Choosing operators to bound an ionization energy: 8 electrons in 6 orbitals of performic acid

Performic acid (CH₂O₃, SMILES O=COO, with its heavy atoms numbered from the left). Bond lengths in Å: C–O3 1.32; O3–O4 1.40. We keep 8 electrons in 6 localized RHF/6-31G* orbitals, and freeze the other 24. Filled in the mean field: 1 = σ(C–O3), 2 = σ(O3–O4), 3 = sp(O4), 4 = p(O3). Empty: 5 = σ*(O3–O4), 6 = σ*(C–O3).

Let a_p and b_p remove an up and a down electron from orbital p, and E_pq = a_p†a_q + b_p†b_q. Then H = Σ h_pq E_pq + ½ Σ (pq|rs) (E_pq E_rs − δ_qr E_ps) is defined by these rounded integrals, with h_pq = h_qp and (pq|rs) = (qp|rs) = (rs|pq). Any others are set to zero. That can drop small repulsion integrals, apart from their mean field, which we add to h. With that and the rounding, this H is only a model of the active space. Energies are in millihartree.
h11 = −4987, h22 = −4890, h33 = −4026, h44 = −4353, h55 = −4081, h66 = −3157, h12 = −270, h13 = 40, h15 = −107, h16 = 654, h23 = −262, h25 = −328, h26 = −11, h35 = 280, h36 = 9, h56 = −12
(11|11) = 900, (11|22) = 540, (11|33) = 283, (11|44) = 677, (11|55) = 518, (11|66) = 723, (22|22) = 764, (22|33) = 536, (22|44) = 569, (22|55) = 714, (22|66) = 454, (33|33) = 905, (33|44) = 309, (33|55) = 595, (33|66) = 259, (44|44) = 734, (44|55) = 548, (44|66) = 563, (55|55) = 726, (55|66) = 441, (66|66) = 669
(12|12) = 35, (14|14) = 78, (15|15) = 29, (16|16) = 168, (23|23) = 35, (24|24) = 30, (25|25) = 221, (26|26) = 18, (35|35) = 61, (45|45) = 24, (46|46) = 28, (56|56) = 19
(11|16) = −104, (11|25) = 166, (11|26) = −19, (11|35) = −42, (11|36) = 13, (11|56) = 11, (22|12) = 53, (22|13) = −11, (22|15) = 39, (22|16) = −114, (22|23) = 42, (22|25) = 25, (22|35) = −67, (33|12) = 16, (33|15) = 21, (33|16) = −35, (33|23) = 16, (33|25) = −182, (33|26) = 16, (33|35) = 11, (33|36) = −34, (44|12) = 16, (44|16) = −146, (44|25) = 174, (44|35) = −47, (44|56) = 23, (55|12) = 35, (55|15) = 28, (55|16) = −119, (55|23) = 28, (55|26) = 15, (55|35) = −48, (55|36) = −11, (55|56) = 11, (66|16) = −25, (66|25) = 128, (66|26) = −17, (66|35) = −33, (66|36) = 13, (66|56) = 13
(12|15) = 30, (12|16) = −18, (12|26) = −12, (12|56) = −18, (14|24) = 18, (14|45) = 14, (14|46) = −28, (15|26) = −14, (15|56) = −19, (16|25) = −68, (16|26) = −18, (16|35) = 14, (16|56) = −13, (23|25) = −20, (23|35) = −42, (24|45) = 25, (25|35) = −10, (25|36) = 13, (25|56) = 14, (26|56) = 16

Let E₁ be the lowest energy of this finite-basis H for 8 electrons with total spin 0 (sector 1), and E₂ that for 7 electrons with total spin 1/2 (sector 2), in the same orbitals. To bound E₂ − E₁ we need both energies from both sides. ⟨H⟩ is linear in the moments γ_pq = ⟨E_pq⟩ and Γ(pq|rs) = ⟨E_pq E_rs⟩ − δ_qr γ_ps, the spin-free one- and two-electron reduced density matrices (RDMs). As H is real, we can take the state to be real, with γ_pq = γ_qp and Γ(pq|rs) = Γ(rs|pq) = Γ(qp|sr). Minimizing ⟨H⟩ over all values of the moments that meet a chosen set of necessary conditions is a semidefinite program, and gives a lower bound (the variational 2-RDM method, or bootstrap).

Our operators are the excitations E_pq, the triplet excitations M_pq = √6 b_p†a_q, the singlet pairs S_pq = b_q a_p + b_p a_q, the triplet pairs T_pq = √6 a_q a_p, the hole pairs S† and T†, and c_p = √2 a_p and c†. The square roots only clear fractions. Averaging a state over all directions of its spin leaves γ and Γ unchanged, so we always do so, for trial states too. Then γ and Γ determine the averages of our operators' products. Normal ordering gives
⟨E_pq†E_rs⟩ = δ_pr γ_qs + Γ(qp|rs)
⟨M_pq†M_rs⟩ = 3δ_pr γ_qs − Γ(qp|rs) − 2Γ(qs|rp)
⟨S_pq†S_rs⟩ = Γ(pr|qs) + Γ(ps|qr)
⟨T_pq†T_rs⟩ = Γ(pr|qs) − Γ(ps|qr)
For holes, add 2δ_pq w_rs + 2δ_rs w_pq − δ_ps w_rq − δ_rq w_ps to each Γ(pq|rs), where w = δ − γ.

The N-representability conditions that we impose are:
- Sum rules, two for the number of electrons and one for the total spin: in sector 1, Σ γ_pp = 8, Σ_r Γ(pq|rr) = 7γ_pq and Σ_r Γ(pr|rq) = −2γ_pq, and in sector 2, Σ γ_pp = 7, Σ_r Γ(pq|rr) = 6γ_pq and Σ Γ(pq|qp) = −12.
- Box bounds: 0 ≤ γ_pp ≤ 2, 0 ≤ Γ(pp|qq) ≤ 4, and any other γ is within ±1 and Γ within ±2.
- ⟨A†A⟩ ≥ 0 for each single operator A above.
- The square O†O has ⟨O†O⟩ ≥ 0 for every real combination O of the operators in a chosen basis, so that their moment matrix ⟨A†B⟩ is positive semidefinite. It has a block for each type of operator, and the constant 1 counts as type E. Complete blocks give the P (S, T), Q (S†, T†) and G (E, M) conditions.

This H is small enough to diagonalize, so we do that first. To make a trial state for each sector, we take the main kets of its exact lowest state, and optimize and round their amplitudes. Each trial state, which we don't normalize, gives an upper bound. In its kets, pq creates the singlet pair a_p†b_q† + a_q†b_p†, pp creates a_p†b_p†, and a lone p creates a_p†.
ψ₁ = 200|11 22 33 44⟩ − 27|11 33 44 55⟩ − 12|22 33 44 66⟩ − 7|11 22 44 55⟩ − 5|11 23 44 55⟩ − 3|11 22 33 55⟩ − 3|11 22 33 66⟩ + 3|16 25 33 44⟩ − 2|12 33 44 55⟩ − 2|12 33 44 56⟩ − 2|12 33 44 66⟩ − 2|22 33 44 55⟩ + 2|33 44 55 66⟩ − |11 25 36 44⟩ − |16 22 35 44⟩
Its energy is U₁ ≈ −21959.477, and its correlation energy, counted from its first ket, is 50. The orbitals hold 1.99, 1.96, 2.00, 2.00, 0.04 and 0.01 electrons.

ψ₂ = 200|11 22 33 4⟩ + 24|11 25 33 4⟩ − 23|11 22 35 4⟩ − 20|11 33 55 4⟩ − 11|11 22 55 4⟩ − 10|16 22 33 4⟩ − 10|22 33 66 4⟩ − 8|11 24 33 5⟩ − 5|11 23 55 4⟩ − 4|11 22 45 3⟩ + 4|14 22 33 6⟩ − 4|15 22 33 4⟩ + 3|16 33 55 4⟩ − 2|11 33 66 4⟩ − 2|12 33 56 4⟩ − 2|12 33 66 4⟩ − 2|25 33 66 4⟩ + |16 23 55 4⟩ + |16 25 33 4⟩ + |22 35 66 4⟩
Its energy is U₂ ≈ −21403.235, and its correlation energy, counted from the determinant of its most occupied natural orbitals, is 46. The orbitals hold 1.99, 1.94, 1.97, 1.00, 0.09 and 0.01 electrons. We also solve each sector with complete blocks beforehand, and use those bounds and the exact energies to decide when to stop.

Each sector's gap is its U minus its lower bound, a gain is a rise of that bound, and the window on E₂ − E₁ is the sum of the two gaps. We use one basis for both sectors. We start from 93 operators, and add 5 by a quick search in sector 1 that, after each solve, takes the candidate with the highest estimated gain per operator. That gives this basis:
Complete blocks: c, c†
Block E: all but E13, E14, E23, E24, E31, E41, E42, E45, E46, E53, E54, E63 and E64
Block M: all but M13, M14, M23, M24, M31, M32, M35, M41, M42, M45, M46, M53, M54, M63 and M64
Block S: all but S13, S14, S23, S24, S35, S36, S45 and S46
Block S†: all but S13†, S14†, S24†, S35†, S36†, S45† and S46†
Block T: T12, T15, T16, T25, T26, T34, T56
Block T†: T12†, T15†, T16†, T25†, T26†, T34†, T56†
The bounds are then −21970.89 and −21439.5.

At each step we look for single operators or groups of up to three that would rule out either sector's minimizer, and shortlist them by cheap estimates that use the trial states. We try each candidate by solving both sectors again, and keep the one that narrows the window most per operator. Those that we show or work through are picked afterwards: the winner, the best for each sector alone, and a sample that favours the better ones. We give each with the lowest eigenvalue that its block would have at each sector's minimizer. It can gain only where that is negative. Choices are made before rounding, and ties or very near ties are broken arbitrarily. Gains, losses and computed bounds follow from the rounded gaps, so a very small gain or loss shows as zero. Moments, matrix entries, weights and other diagnostics are each rounded from unrounded values, so they can disagree in the last digits, or show as zero when small. Numbers are computed in floating point unless they are called proved. Proved bounds are rounded outwards, and their differences come from the printed numbers. By the minimizer we mean the optimal moments, taken near their analytic centre if they aren't unique.

The dual solution is a certificate: it writes ⟨H⟩ as the bound plus nonnegative terms, such as weighted squares. A term's slack is its value in ψ, so the slacks add up to the gap and show where the bound, or ψ, falls short. In a tight certificate, an operator's square can therefore have a large weight only if the operator nearly annihilates ψ. A certificate's split into squares isn't unique, so squares that we quote in different places can come from different splits.

Step 1. The gaps are 11.41 and 36.3. We try 21 candidates, and show 9.
Sector 1. Slack in each block or other part of the certificate, leaving out any that rounds to zero: E 5.6, M 1.1, S 0.2, S† 2.2, T† 0.4, c† 1.9.
Sector 2. Terms with most slack, taking at most one from each block: the square of E25 − 0.93 E33 − 0.55 E55 + 2.12 + … with weight 286 has 8; the square of M16 − 0.94 M25 − 0.5 M12 − 0.46 M15 + … with weight 58 has 8; the square of S33† + 0.18 S22† + 0.16 S11† + 0.15 S55† + … with weight 96 has 3.1.
Sector 2. The off-diagonal moments that lower the minimizer's energy most, relative to ψ₂, are γ23 = 0.10 (0.04 in ψ₂; coefficient −524 in ⟨H⟩, counting every term with this moment), Γ(25|25) = −0.27 (−0.19 in ψ₂; coefficient 221 in ⟨H⟩) and Γ(25|44) = 0.18 (0.23 in ψ₂; coefficient 348 in ⟨H⟩).
The minimizer in sector 1 has Γ(22|23) = 0.020 (0.002 in ψ₁; coefficient 84 in ⟨H⟩), γ22 = 1.953, Γ(22|22) = 1.950, Γ(22|33) = 3.881 and Γ(23|32) = −1.94. For O = M22 + 0.8 M32,
⟨O†O⟩ = [3γ22 − 3Γ(22|22)] + 0.64[3γ22 − 2Γ(22|33) − Γ(23|32)] − 4.8Γ(22|23) = 0.009 + 0.024 − 0.096 = −0.063, against 0.0055 in ψ₁.
add | eigenvalue in sector 1 | in sector 2 | gain in sector 1 | in sector 2
E23 | −0.014 | −0.074 | 2.97 | 5.2
E31 | −0.024 | −0.0037 | 0.00 | 0.0
E53 | −0.026 | −0.063 | 3.69 | 5.2
E63 | −0.0081 | −0.012 | 1.39 | 1.8
M32 | −0.057 | −0.26 | 3.19 | 6.5
M35 | −0.039 | −0.37 | 0.83 | 0.2
M35, M53 | −0.063 | −0.38 | 1.68 | 3.8
T13 | 0.0033 | −0.0042 | 0.00 | 0.0
T35† | −0.038 | −0.081 | 2.91 | 4.6
We keep M32, which moves an electron from σ(O3–O4) to sp(O4) and flips its spin. The operator M32 + 0.6 M22 puts an electron into the combination of orbitals φ3 + 0.6φ2 (where φ_p is orbital p), which already holds 2.00 electrons. So its square averages to only 0.012 in ψ₂, against 0.079 for M32 alone. The new certificate in sector 2 has M32 in the square of M22 + 0.87 M32 − 0.44 M12 + 0.13 M25 + …, with weight 38, and its cross terms with M32 supply −26 of the coefficient −40 of Γ(23|25) in ⟨H⟩.

Step 2. The gaps are 8.22 and 29.76. We try 19 candidates, and show 8.
Sector 1. Terms with most slack: the square of E33 + 0.93 E16 + 0.93 E35 − 3.07 + … with weight 129 has 2.9; the square of S33† − 0.82 S23† + 0.32 S44† + 0.23 S11† + … with weight 124 has 1.2; the square of M22 + 0.88 M32 + 0.25 M25 − 0.2 M56 + … with weight 66 has 0.6.
The minimizer in sector 2 has Γ(35|35) = −0.253 (−0.10 in ψ₂; coefficient 61 in ⟨H⟩), γ22 = 1.89, γ33 = 1.92, γ55 = 0.111, Γ(22|22) = 1.84, Γ(22|35) = −0.383 and Γ(35|53) = −0.040. For O = E35 + 0.16 E53 + 0.1 E22,
⟨O†O⟩ = [γ55 + Γ(35|53)] + 0.0256[γ33 + Γ(35|53)] + 0.01[γ22 + Γ(22|22)] + 0.32Γ(35|35) + 0.232Γ(22|35) = 0.0710 + 0.0481 + 0.0373 − 0.0810 − 0.0889 = −0.0135, against 0.020 in ψ₂.
add | eigenvalue 1 | eigenvalue 2 | gain 1 | gain 2
E13 | −0.011 | −0.18 | 0.05 | 0.22
E23 | −0.0075 | −0.029 | 0.82 | 2.37
E53 | −0.021 | −0.056 | 3.63 | 6.09
M13 | −0.033 | −0.19 | 0.22 | 0.02
M53 | −0.014 | −0.13 | 0.41 | 1.95
S13† | −0.022 | −0.18 | 0.27 | 0.13
S24† | −0.00078 | −0.016 | 0.02 | 0.04
T24† | −0.00021 | −0.073 | 0.00 | 0.53
We keep E53, which moves an electron from sp(O4) to σ*(O3–O4).

Step 3. The gaps are 4.59 and 23.67. We try 21 candidates, and show 10.
Sector 1. Terms with most slack: the square of E25 − 0.99 E33 − 0.82 E16 + 3.39 + … with weight 195 has 0.9; the square of M32 + 0.93 M22 + 0.35 M25 − 0.24 M16 + … with weight 52 has 0.5; the square of S23† − 0.41 S44† − 0.36 S11† − 0.29 S33† + … with weight 126 has 0.35.
The minimizer in sector 2 has Γ(13|51) = 0 (0.18 in ψ₂; coefficient 0 in ⟨H⟩), γ33 = 1.93, γ35 = −0.19, γ55 = 0.10, Γ(13|31) = −1.92 and Γ(15|51) = −0.09. For O = E13 + E15,
⟨O†O⟩ = [γ33 + Γ(13|31)] + [γ55 + Γ(15|51)] + 2[γ35 + Γ(13|51)] = 0.01 + 0.01 − 0.38 = −0.36, against 0.015 in ψ₂.
add | eigenvalue 1 | eigenvalue 2 | gain 1 | gain 2
E13 | −0.0061 | −0.19 | 0.03 | 0.19
E23 | −0.0064 | −0.020 | 0.50 | 1.52
E63 | −0.0049 | −0.0079 | 0.76 | 1.24
M53 | −0.0073 | −0.093 | 0.14 | 1.28
S23 | −0.0050 | −0.017 | 0.05 | 0.40
S24† | −0.00083 | −0.0044 | 0.02 | 0.00
T13 | 0.0024 | −0.0028 | 0.00 | 0.07
T23 | 0.0024 | −0.021 | 0.00 | 0.32
T35 | 0.0018 | −0.068 | 0.00 | 1.91
T24† | −0.00087 | −0.064 | 0.01 | 0.48
We keep E23, which moves an electron from sp(O4) to σ(O3–O4). Since E23 puts an electron into the nearly full σ(O3–O4), it nearly annihilates ψ₂, and its square averages to only 0.061 there. The new certificate in sector 2 has E23 in the square of E32 + 0.83 E22 − 0.51 E23 + 0.47 E25 − 1.25 + …, with weight 64, and its cross terms with E23 supply −31 of the coefficient −40 of Γ(23|52) in ⟨H⟩.

Step 4. The gaps are 4.09 and 22.15. We try 22 candidates, and show 7.
The minimizer in sector 1 has Γ(14|43) = 0.011 (0.000 in ψ₁; coefficient 0 in ⟨H⟩) and γ13 = −0.004 (0.000 in ψ₁; coefficient 80 in ⟨H⟩). For A = M31, B = M44 and C = M33,
⟨A†A⟩ = 3γ11 − 2Γ(11|33) − Γ(13|31) = 0.007
⟨A†B⟩ = −Γ(13|44) − 2Γ(14|43) = −0.011, ⟨B†B⟩ = 3γ44 − 3Γ(44|44) = 0.000
⟨A†C⟩ = 3γ13 − 3Γ(13|33) = −0.011, ⟨B†C⟩ = −Γ(33|44) − 2Γ(34|43) = 0.000, ⟨C†C⟩ = 3γ33 − 3Γ(33|33) = 0.007
So O = A + B + 0.7C has ⟨O†O⟩ = −0.027, against 0.013 in ψ₁.
add | eigenvalue 1 | eigenvalue 2 | gain 1 | gain 2
E13 | −0.0042 | −0.19 | 0.03 | 0.19
E63 | −0.0038 | −0.0080 | 0.66 | 1.38
M31 | −0.020 | −0.070 | 0.10 | 0.23
M53 | −0.0052 | −0.090 | 0.07 | 0.93
S23 | −0.0048 | −0.022 | 0.06 | 0.73
T13 | 0.0020 | −0.0026 | 0.00 | 0.08
T14† | −0.010 | −0.038 | 0.00 | 0.00
We keep E63, which moves an electron from sp(O4) to σ*(C–O3).

Step 5. The gaps are 3.43 and 20.77. We try 23 candidates, and show 9.
The minimizer in sector 1 has Γ(14|43) = 0.014 (0.000 in ψ₁; coefficient 0 in ⟨H⟩). For A = M44 and B = M31,
⟨A†A⟩ = 3γ44 − 3Γ(44|44) = 0.000
⟨A†B⟩ = −Γ(13|44) − 2Γ(14|43) = −0.013, ⟨B†B⟩ = 3γ11 − 2Γ(11|33) − Γ(13|31) = 0.005
So O = A + 0.8B has ⟨O†O⟩ = −0.018, against 0.0072 in ψ₁.
add | eigenvalue 1 | eigenvalue 2 | gain 1 | gain 2
E13 | −0.0068 | −0.19 | 0.01 | 0.18
M23 | −0.0065 | −0.041 | 0.18 | 1.33
M31 | −0.024 | −0.073 | 0.09 | 0.17
M35 | −0.022 | −0.38 | 0.14 | 0.28
M53 | −0.0044 | −0.089 | 0.13 | 0.52
S23 | −0.0051 | −0.019 | 0.10 | 0.52
S13† | −0.010 | −0.19 | 0.03 | 0.11
T23† | −0.013 | −0.036 | 0.20 | 0.56
T45† | −0.00027 | −0.053 | 0.00 | 0.00
We keep M23, which moves an electron from sp(O4) to σ(O3–O4) and flips its spin. The operator M23 + 1.5 M33 puts an electron into the combination of orbitals φ2 + 1.5φ3, which already holds 2.00 electrons. So its square averages to only 0.027 in ψ₂, against 0.18 for M23 alone. The new certificate in sector 2 has M23 in the square of M33 + 0.99 M23 − 0.73 M11 + 0.57 M25 + …, with weight 19, and its cross terms with M23 supply −42 of the coefficient −134 of Γ(22|35) in ⟨H⟩.

Step 6. The gaps are 3.25 and 19.44. We try 23 candidates, and show 8.
Sector 2. Terms with most slack: the square of M16 − 0.93 M25 − 0.53 M12 − 0.48 M15 + … with weight 65 has 6.8; the square of E25 − 0.87 E33 − 0.5 E55 + 2.03 + … with weight 324 has 4.0.
Sector 2. Off the diagonal, the energy is lowered most by γ23 = 0.063 (0.036 in ψ₂; coefficient −524 in ⟨H⟩), γ35 = −0.193 (−0.176 in ψ₂; coefficient 560 in ⟨H⟩), Γ(25|44) = 0.200 (0.225 in ψ₂; coefficient 348 in ⟨H⟩) and Γ(25|25) = −0.22 (−0.19 in ψ₂; coefficient 221 in ⟨H⟩).
The minimizer in sector 2 has Γ(23|55) = 0.060 (0.043 in ψ₂; coefficient 56 in ⟨H⟩), Γ(22|55) = 0.072 (0.096 in ψ₂), Γ(25|53) = −0.076 (−0.061 in ψ₂; coefficient −20 in ⟨H⟩), Γ(25|52) = 0.014, Γ(33|55) = 0.14 and Γ(35|53) = −0.03. For O = T25 − 0.7 T35,
⟨O†O⟩ = [Γ(22|55) − Γ(25|52)] + 0.49[Γ(33|55) − Γ(35|53)] − 1.4[Γ(23|55) − Γ(25|53)] = 0.058 + 0.083 − 0.190 = −0.049, against 0.033 in ψ₂.
add | eigenvalue 1 | eigenvalue 2 | gain 1 | gain 2
E45 | 0 | −0.038 | 0.00 | 0.00
M53 | −0.0047 | −0.094 | 0.19 | 0.53
M63 | −0.00042 | −0.0020 | 0.02 | 0.06
S13 | −0.00010 | −0.022 | 0.00 | 0.00
S13, S23, S35 | −0.0049 | −0.038 | 0.08 | 0.95
T35 | 0.0015 | −0.040 | 0.00 | 1.13
T24† | −0.00095 | −0.034 | 0.02 | 0.34
T36† | −0.010 | −0.026 | 0.10 | 0.25
We keep T35, which takes a triplet pair from sp(O4) and σ*(O3–O4). Since T35 takes an electron from the nearly empty σ*(O3–O4), it nearly annihilates ψ₂, and its square averages to only 0.18 there. The new certificate in sector 2 has T35 in the square of T25 − 0.71 T35 − 0.19 T26 − 0.1 T16 + …, with weight 35.

Step 7. The gaps are 3.25 and 18.31. We try 24 candidates, and show 7.
The minimizer in sector 2 has γ55 = 0.104 (0.088 in ψ₂) and γ23 = 0.058 (0.036 in ψ₂; coefficient −524 in ⟨H⟩). For A = T35†, B = T15† and C = T25†,
⟨A†A⟩ = 6 − 3γ33 − 3γ55 + Γ(33|55) − Γ(35|53) = 0.031
⟨A†B⟩ = −3γ13 + Γ(13|55) − Γ(15|53) = 0.049, ⟨B†B⟩ = 6 − 3γ11 − 3γ55 + Γ(11|55) − Γ(15|51) = 0.04
⟨A†C⟩ = −3γ23 + Γ(23|55) − Γ(25|53) = −0.052, ⟨B†C⟩ = −3γ12 + Γ(12|55) − Γ(15|52) = −0.014, ⟨C†C⟩ = 6 − 3γ22 − 3γ55 + Γ(22|55) − Γ(25|52) = 0.05
So O = A − 0.6B + 0.6C has ⟨O†O⟩ = −0.048, against 0.017 in ψ₂.
add | eigenvalue 1 | eigenvalue 2 | gain 1 | gain 2
E13 | −0.0064 | −0.20 | 0.01 | 0.15
M35 | −0.0090 | −0.39 | 0.15 | 0.03
M53 | −0.0048 | −0.10 | 0.20 | 0.37
S14, S45, S46 | 0 | −0.033 | 0.00 | 0.03
S24, S45 | 0 | −0.021 | 0.00 | 0.00
S45, S46 | 0 | −0.030 | 0.00 | 0.02
T35† | −0.011 | −0.038 | 0.09 | 0.81
We keep T35†, which puts a triplet pair into sp(O4) and σ*(O3–O4).

Step 8. The gaps are 3.16 and 17.50. We try 22 candidates, and show 9.
Sector 2. Slack by part: single operators 1.0, E 5.0, M 7.8, S 0.2, S† 1.2, T 1.7, T† 0.6.
The minimizer in sector 2 has Γ(13|51) = 0 (0.18 in ψ₂; coefficient 0 in ⟨H⟩), γ11 = 1.98, γ55 = 0.10, Γ(11|11) = 1.97, Γ(11|35) = −0.40, Γ(33|55) = 0.15 and Γ(35|53) = −0.03. For O = M11 − M35,
⟨O†O⟩ = [3γ11 − 3Γ(11|11)] + [3γ55 − 2Γ(33|55) − Γ(35|53)] + 2[Γ(11|35) + 2Γ(13|51)] = 0.03 + 0.03 − 0.80 = −0.74, against 0.049 in ψ₂.
add | eigenvalue 1 | eigenvalue 2 | gain 1 | gain 2
M13 | −0.0084 | −0.19 | 0.08 | 0.04
M35 | −0.015 | −0.40 | 0.30 | 0.40
M63 | −0.00029 | −0.0016 | 0.01 | 0.07
S13 | −0.00013 | −0.023 | 0.00 | 0.00
S24† | −0.00026 | −0.000032 | 0.00 | 0.00
S46† | −0.00083 | 0 | 0.01 | 0.00
T36 | 0.0020 | −0.0017 | 0.00 | 0.02
T14† | −0.0070 | −0.018 | 0.05 | 0.00
T23† | −0.0088 | −0.022 | 0.23 | 0.33
We keep M35, which moves an electron from σ*(O3–O4) to sp(O4) and flips its spin.

Step 9. The gaps are 2.855 and 17.10. We try 23 candidates, and show 7.
The minimizer in sector 2 has Γ(11|22) = 3.79 (3.85 in ψ₂) and Γ(22|33) = 3.74 (3.83 in ψ₂). For A = T12†, B = T23† and C = T35†,
⟨A†A⟩ = 6 − 3γ11 − 3γ22 + Γ(11|22) − Γ(12|21) = 0.006
⟨A†B⟩ = 3γ13 + Γ(12|23) − Γ(13|22) = −0.0126, ⟨B†B⟩ = 6 − 3γ22 − 3γ33 + Γ(22|33) − Γ(23|32) = 0.019
⟨A†C⟩ = Γ(13|25) − Γ(15|23) = −0.005, ⟨B†C⟩ = 3γ25 + Γ(23|35) − Γ(25|33) = −0.014, ⟨C†C⟩ = 6 − 3γ33 − 3γ55 + Γ(33|55) − Γ(35|53) = 0.031
So O = A + 0.7B + 0.4C has ⟨O†O⟩ = −0.0092, against 0.0022 in ψ₂.
add | eigenvalue 1 | eigenvalue 2 | gain 1 | gain 2
M53 | −0.0066 | −0.035 | 0.216 | 1.20
S35† | −0.0030 | −0.015 | 0.063 | 0.60
T36 | 0.0020 | −0.0025 | 0.000 | 0.06
T13† | −0.00052 | −0.0013 | 0.011 | 0.02
T23† | −0.0051 | −0.010 | 0.105 | 0.22
T45† | −0.000046 | −0.023 | 0.000 | 0.49
T46† | −0.0025 | −0.000094 | 0.039 | 0.00
We keep M53, which moves an electron from sp(O4) to σ*(O3–O4) and flips its spin.

Step 10. The gaps are 2.639 and 15.90. We try 23 candidates, and show 10.
The minimizer in sector 1 has Γ(36|44) = 0.016 (0.000 in ψ₁; coefficient 0 in ⟨H⟩) and Γ(34|46) = −0.008 (0.000 in ψ₁; coefficient 0 in ⟨H⟩). For A = T34† and B = T46†,
⟨A†A⟩ = 6 − 3γ33 − 3γ44 + Γ(33|44) − Γ(34|43) = 0.0001
⟨A†B⟩ = 3γ36 + Γ(34|46) − Γ(36|44) = −0.0038, ⟨B†B⟩ = 6 − 3γ44 − 3γ66 + Γ(44|66) − Γ(46|64) = 0.002
So O = A + 0.7B has ⟨O†O⟩ = −0.0042, against 0.00064 in ψ₁.
add | eigenvalue 1 | eigenvalue 2 | gain 1 | gain 2
E14, E24, E54 | 0 | −0.094 | 0.000 | 2.18
E24, E54 | 0 | −0.049 | 0.000 | 0.57
M31 | −0.0084 | −0.021 | 0.147 | 0.04
S24†, S45† | −0.00011 | −0.10 | 0.002 | 1.73
T36 | 0.0018 | −0.0025 | 0.000 | 0.07
T13† | −0.00039 | −0.00018 | 0.014 | 0.00
T14† | −0.0047 | −0.013 | 0.029 | 0.00
T23† | −0.0064 | −0.0091 | 0.088 | 0.21
T36† | −0.0057 | −0.0031 | 0.071 | 0.03
T46† | −0.0027 | −0.000048 | 0.040 | 0.00
We keep S24† and S45†. To see why S24† and S45† go together, note that S24†|11 25 33 4⟩ = −S45†|11 22 33 4⟩ and S24†|11 24 33 5⟩ = 2 S45†|11 22 33 4⟩. In ψ₂, |11 25 33 4⟩, |11 24 33 5⟩ and |11 22 33 4⟩ have amplitudes 24, −8 and 200, so they cancel in S24† + 0.2 S45†. Its square averages to 0.015 in ψ₂, against 0.047 for S24† alone. The new certificate in sector 2 has S45† in the square of S24† + 0.27 S45† − 0.09 S34†, with weight 35, and its cross terms with S45† supply 19 of the coefficient 50 of Γ(24|45) in ⟨H⟩.

Step 11. The gaps are 2.637 and 14.17. We try 24 candidates, and show 8.
The minimizer in sector 2 has Γ(45|54) = −0.094 (−0.062 in ψ₂; coefficient 24 in ⟨H⟩). For A = E45 and B = E43,
⟨A†A⟩ = γ55 + Γ(45|54) = 0
⟨A†B⟩ = γ35 + Γ(34|45) = −0.055, ⟨B†B⟩ = γ33 + Γ(34|43) = 0.97
So O = A + 0.06B has ⟨O†O⟩ = −0.0031, against 0.022 in ψ₂.
add | eigenvalue 1 | eigenvalue 2 | gain 1 | gain 2
E14, E64 | 0 | −0.0094 | 0.000 | 0.28
E45 | 0 | −0.0031 | 0.000 | 0.06
M31 | −0.0083 | −0.025 | 0.151 | 0.04
S14† | −0.0016 | −0.090 | 0.048 | 2.17
T23 | 0.0019 | −0.0031 | 0.000 | 0.11
T36 | 0.0019 | −0.0013 | 0.000 | 0.03
T14† | −0.0044 | 0 | 0.027 | 0.00
T23† | −0.0059 | −0.013 | 0.086 | 0.21
We keep S14†, which puts a singlet pair into σ(C–O3) and p(O3).

Step 12. The gaps are 2.589 and 12.00. We try 23 candidates, and show 8.
Sector 2. Slack by part: single operators 0.6, E 3.5, M 4.1, S 0.5, S† 2.7, T 0.4, T† 0.2.
Sector 2. Terms with most slack: the square of M16 − 0.47 M66 − 0.41 M25 − 0.33 M11 + … with weight 150 has 2.6; the square of E25 − 0.82 E33 − 0.57 E22 + 2 + … with weight 301 has 1.8.
The minimizer in sector 2 has Γ(14|41) = −1.023 (−0.989 in ψ₂; coefficient 78 in ⟨H⟩) and γ44 = 1.030 (1.000 in ψ₂). For A = S14† and B = S46†,
⟨A†A⟩ = 2 − γ11 − γ44 + Γ(11|44) + Γ(14|41) = 0.001
⟨A†B⟩ = −γ16 + Γ(14|46) + Γ(16|44) = 0.148, ⟨B†B⟩ = 2 − γ44 − γ66 + Γ(44|66) + Γ(46|64) = 0.95
So O = A − 0.2B has ⟨O†O⟩ = −0.020, against 0.018 in ψ₂.
add | eigenvalue 1 | eigenvalue 2 | gain 1 | gain 2
E45, E46 | −0.00073 | −0.024 | 0.005 | 0.15
M31 | −0.0080 | −0.023 | 0.137 | 0.09
S13 | −0.00019 | −0.0013 | 0.000 | 0.00
S14, S45, S46 | 0 | −0.017 | 0.000 | 0.07
S23 | −0.0020 | −0.0066 | 0.023 | 0.16
S46† | −0.00089 | −0.023 | 0.022 | 1.58
T14† | −0.0042 | 0 | 0.024 | 0.00
T45† | −0.000067 | 0 | 0.001 | 0.00
We keep S46†, which puts a singlet pair into p(O3) and σ*(C–O3). Note that S14†|16 22 33 4⟩ = −S46†|11 22 33 4⟩ and S14†|14 22 33 6⟩ = 2 S46†|11 22 33 4⟩. In ψ₂, |16 22 33 4⟩, |14 22 33 6⟩ and |11 22 33 4⟩ have amplitudes −10, 4 and 200, so they cancel in S14† − 0.09 S46†. Its square averages to 0.0044 in ψ₂, against 0.011 for S14† alone. The new certificate in sector 2 has S46† in the square of S14† + 0.19 S24† − 0.12 S46† + 0.08 S45† + …, with weight 93, and its cross terms with S46† supply −23 of the coefficient −56 of Γ(14|46) in ⟨H⟩.

Step 13. The gaps are 2.567 and 10.42. We try 23 candidates, and show 7.
Sector 2. Off the diagonal, the energy is lowered most by Γ(11|25) = 0.430 (0.451 in ψ₂; coefficient 332 in ⟨H⟩), Γ(25|44) = 0.206 (0.225 in ψ₂; coefficient 348 in ⟨H⟩) and γ23 = 0.046 (0.036 in ψ₂; coefficient −524 in ⟨H⟩).
The minimizer in sector 2 has Γ(33|33) = 1.920 (1.950 in ψ₂) and Γ(33|35) = −0.196 (−0.187 in ψ₂; coefficient 22 in ⟨H⟩). For A = S35†, B = S33† and C = S25†,
⟨A†A⟩ = 2 − γ33 − γ55 + Γ(33|55) + Γ(35|53) = 0.051
⟨A†B⟩ = −2γ35 + 2Γ(33|35) = −0.0342, ⟨B†B⟩ = 4 − 4γ33 + 2Γ(33|33) = 0.018
⟨A†C⟩ = −γ23 + Γ(23|55) + Γ(25|53) = −0.067, ⟨B†C⟩ = 2Γ(23|53) = 0.036, ⟨C†C⟩ = 2 − γ22 − γ55 + Γ(22|55) + Γ(25|52) = 0.080
So O = A + 0.7B + 0.5C has ⟨O†O⟩ = −0.010, against 0.0003 in ψ₂.
add | eigenvalue 1 | eigenvalue 2 | gain 1 | gain 2
E31 | −0.0032 | −0.0057 | 0.109 | 0.10
E45 | 0 | −0.0060 | 0.000 | 0.15
M31 | −0.0076 | −0.018 | 0.132 | 0.06
S13 | −0.00020 | −0.0015 | 0.000 | 0.00
S35† | −0.0020 | −0.011 | 0.045 | 0.60
T13† | −0.00040 | −0.0022 | 0.017 | 0.06
T36† | −0.0047 | −0.0076 | 0.056 | 0.16
We keep S35†, which puts a singlet pair into sp(O4) and σ*(O3–O4). The operator S35† + 0.6 S25† puts an electron into the combination of orbitals φ3 + 0.6φ2, which already holds 2.00 electrons. So its square averages to only 0.0020 in ψ₂, against 0.040 for S35† alone. The new certificate in sector 2 has S35† in the square of S35† + 0.61 S25† − 0.34 S23† + 0.31 S33† + …, with weight 95, and its cross terms with S35† supply −65 of the coefficient −364 of Γ(25|33) in ⟨H⟩.

With 14 operators added, the gaps are 2.522 and 9.82. We stop here, because little is left to gain in this way. Complete blocks would leave 2.039 and 8.58. This is what each of the earlier choices is now worth:
operators | loss in sector 1 if removed | in sector 2
M32 | 0.053 | 0.49
E53 | 2.89 | 2.17
E23 | 0.092 | 0.43
E63 | 0.469 | 1.00
M23 | 0.048 | 0.49
T35 | 0.000 | 0.05
T35† | 0.175 | 0.26
M35 | 0.216 | 0.76
M53 | 0.194 | 0.90
S24†, S45† | 0.062 | 4.50
S14† | 0.058 | 3.84
S46† | 0.024 | 1.59

The sum-of-squares certificate for the conditions that we chose, rounded to rational numbers and verified in exact arithmetic, proves E₁ ≥ −21962.000. These are some of its main squares:
weight | operator | slack
620 | E16 − 0.14 E25 + 0.12 E33 − 0.35 + … | 0.29
425 | E25 − 0.43 E33 − 0.26 E55 + 1.32 + … | 0.26
106 | S11† + 0.23 S22† − 0.21 S16† + 0.11 S25† + … | 0.10
78 | M25 + 0.39 M55 + 0.31 M22 − 0.27 M16 + … | 0.06

The sum-of-squares certificate for the conditions that we chose, rounded to rational numbers and verified in exact arithmetic, proves E₂ ≥ −21413.06. These are some of its main squares:
weight | operator | slack
549 | E16 − 0.17 E25 + 0.14 E33 − 0.23 + … | 0.6
304 | E25 − 0.68 E33 − 0.51 E22 + 2.02 + … | 1.0
212 | E11 + 0.96 E66 − 0.52 E12 − 1.07 + … | 0.5
66 | M25 − 0.38 M22 + 0.37 M55 + 0.31 M35 + … | 0.5

With the trial states, we have proved −21962.00 ≤ E₁ ≤ −21959.47 and −21413.06 ≤ E₂ ≤ −21403.23, and so 546.41 ≤ E₂ − E₁ ≤ 558.77. In particular, sector 1 is the lower. This holds for this rounded H, and is not a bound for the real molecule. Our earlier diagonalization gave E₂ − E₁ ≈ 555.67.